Contact forces on a line: energy bounds for AAAABB with masses 2 : 1

Particles on a continuous line, at zero total momentum, have H = Σpᵢ²/2mᵢ − Σgᵢⱼ δ(xᵢ − xⱼ), with ħ = 1, masses m_A = 2 and m_B = 1, and couplings g_AA = 1, g_AB = 4 and g_BB = 0. Like particles are bosons. Bound the bottom E of the spectrum of AAAABB, and test its stability.

Bounds given as decimals are rounded outwards (lower ones down, upper ones up), and decimal values of ε down. Percentages come from the printed numbers.

Pairs. If the kinetic energy is shared out as Σaᵢⱼpᵢⱼ², with pᵢⱼ conjugate to xᵢ − xⱼ, each attractive pair contributes at least −g²/4a. With μ the reduced mass, the naive a = 1/(10μ) drops the pairs' overall motion, and Hall and Post's a = (mᵢ + mⱼ)/(2μΣm) does not. Their optimized version also mixes spectators' momenta into each pᵢⱼ (particles are numbered alphabetically). Percentages are gaps to the best upper bound, relative to its size.
The attractive pairs AA and AB get a = (1/10, 3/20) and E ≥ 6 × (−5/2) + 8 × (−80/3) = −685/3 (162%), or a = (1/5, 9/40) and E ≥ 6 × (−5/4) + 8 × (−160/9) = −2695/18 (72%). With p₁₂ = (p₁ − p₂)/2 and p₁₅ = (p₁ − p₅)/2 + (1/70)(p₂ + p₃ + p₄) + (1/10)p₆, the shares can be a = (0.086464, 0.34659), rounded down, and E ≥ −109.68 (26%).

Orderings. Cut space into the orderings of the particles, and split each contact's g into shares y and y′ for the two orderings that meet there. In one ordering, give the particles numbers u that step up by y from left to right. Completing the squares |∂ᵢΨ + 2mᵢuᵢΨ|², with Σmu shifted to 0, absorbs those shares and leaves the energy ε = −2[Σmu² − (Σmu)²/Σm], so E ≥ min ε. One choice is y = g/2. Another is Barta's, 2mᵢuᵢ = −∂ᵢ ln ψ for ψ = exp(−Σκᵢⱼ|xᵢ − xⱼ|) with κ = μg, and then ε is ψ's local energy. Mirror images are counted together.
Here κ = 1 (AA), 8/3 (AB) and 0 (BB).
ordering | ε for y = g/2 | 2mu from ψ | its ε
AAAABB | −146/5 | −25/3, −19/3, −13/3, −7/3, 32/3, 32/3 | −1325/9
AAABAB | −576/5 | −25/3, −19/3, −13/3, 16/3, 3, 32/3 | −949/9
AAABBA | −344/5 | −25/3, −19/3, −13/3, 16/3, 16/3, 25/3 | −701/9
AABAAB | −2369/20 | −25/3, −19/3, 0, 1, 3, 32/3 | −781/9
AABABA | −1044/5 | −25/3, −19/3, 0, 1, 16/3, 25/3 | −533/9
AABBAA | −82 | −25/3, −19/3, 0, 0, 19/3, 25/3 | −493/9
ABAAAB | −459/5 | −25/3, −16/3, −1, 1, 3, 32/3 | −821/9
ABAABA | −661/4 | −25/3, −16/3, −1, 1, 16/3, 25/3 | −191/3
BAAAAB | −141/4 | −32/3, −3, −1, 1, 3, 32/3 | −1069/9
Halving is limited by AABABA, where u = (0, 1/2, 5/2, 9/2, 13/2, 17/2) and E ≥ −2[234 − 36²/10] = −1044/5 (139%). Barta's choice is limited by AAAABB, and gives E ≥ −1325/9 (69%).

Best shares. Maximizing min ε, with y + y′ ≥ g at each contact, is a convex problem, whose solution is rounded here. The last column compares its multipliers with the orderings' probabilities in the best one-term trial state, each rounded so that they add up to 1.
ordering | y | ε | probability
AAAABB | 0.5, 0.5, 0.5, 4.37, 0 | −88.89 | 0.126 / 0.089
AAABAB | 0.5, 0.5, 2.89, −0.37, 3.15 | −88.94 | 0.137 / 0.121
AAABBA | 0.5, 0.5, 3.29, 0, 0.85 | −88.73 | 0.107 / 0.118
AABAAB | 0.5, 1.5, 1.11, 0.5, 3.44 | −88.87 | 0.147 / 0.143
AABABA | 0.5, 1.79, 0.71, 1.91, 0.56 | −88.99 | 0.117 / 0.140
AABBAA | 0.5, 2.09, 0, 2.09, 0.5 | −88.61 | 0.052 / 0.061
ABAAAB | 0.17, 2.5, 0.5, 0.5, 3.63 | −88.89 | 0.158 / 0.164
ABAABA | 0.37, 2.21, 0.5, 2.21, 0.37 | −88.78 | 0.065 / 0.080
BAAAAB | 3.83, 0.5, 0.5, 0.5, 3.83 | −88.91 | 0.091 / 0.084
So E ≥ −88.99, and with six decimals in y, E ≥ −88.87 (1.8%, 0.1 s).

Upper bounds. The state exp(−Σ c × gap between neighbours) is continuous if each rate c depends only on the two groups that the gap separates, and an ordering then has weight Π1/c, as does its mirror image.
Barta's ψ has c = 25/3 (A|AAABB), 32/3 (B|AAAAB), 44/3 (AA|AABB), 41/3 (AB|AAAB), 64/3 (BB|AAAA), 19 (AAA|ABB) and 44/3 (AAB|AAB), and the weighted mean of its ε gives E ≤ −84.51. Rates (9.7, 9.5, 16, 14, 19, 19, 16) give −86.77, and a sum of six such terms gives −87.30 (4.2 s).

Result. The same method bounds the fragments, whose energies are the break-up thresholds. For the whole cluster, −88.87 ≤ E ≤ −87.30. The thresholds obey E(AAABB) ≥ −55.83, E(AAAAB) ≥ −43.14, E(AAAB) + E(AB) ≥ −31.95 and E(AABB) + E(AA) ≥ −30.38, and the rest are no lower than the last, so AAAABB is stable by at least 31.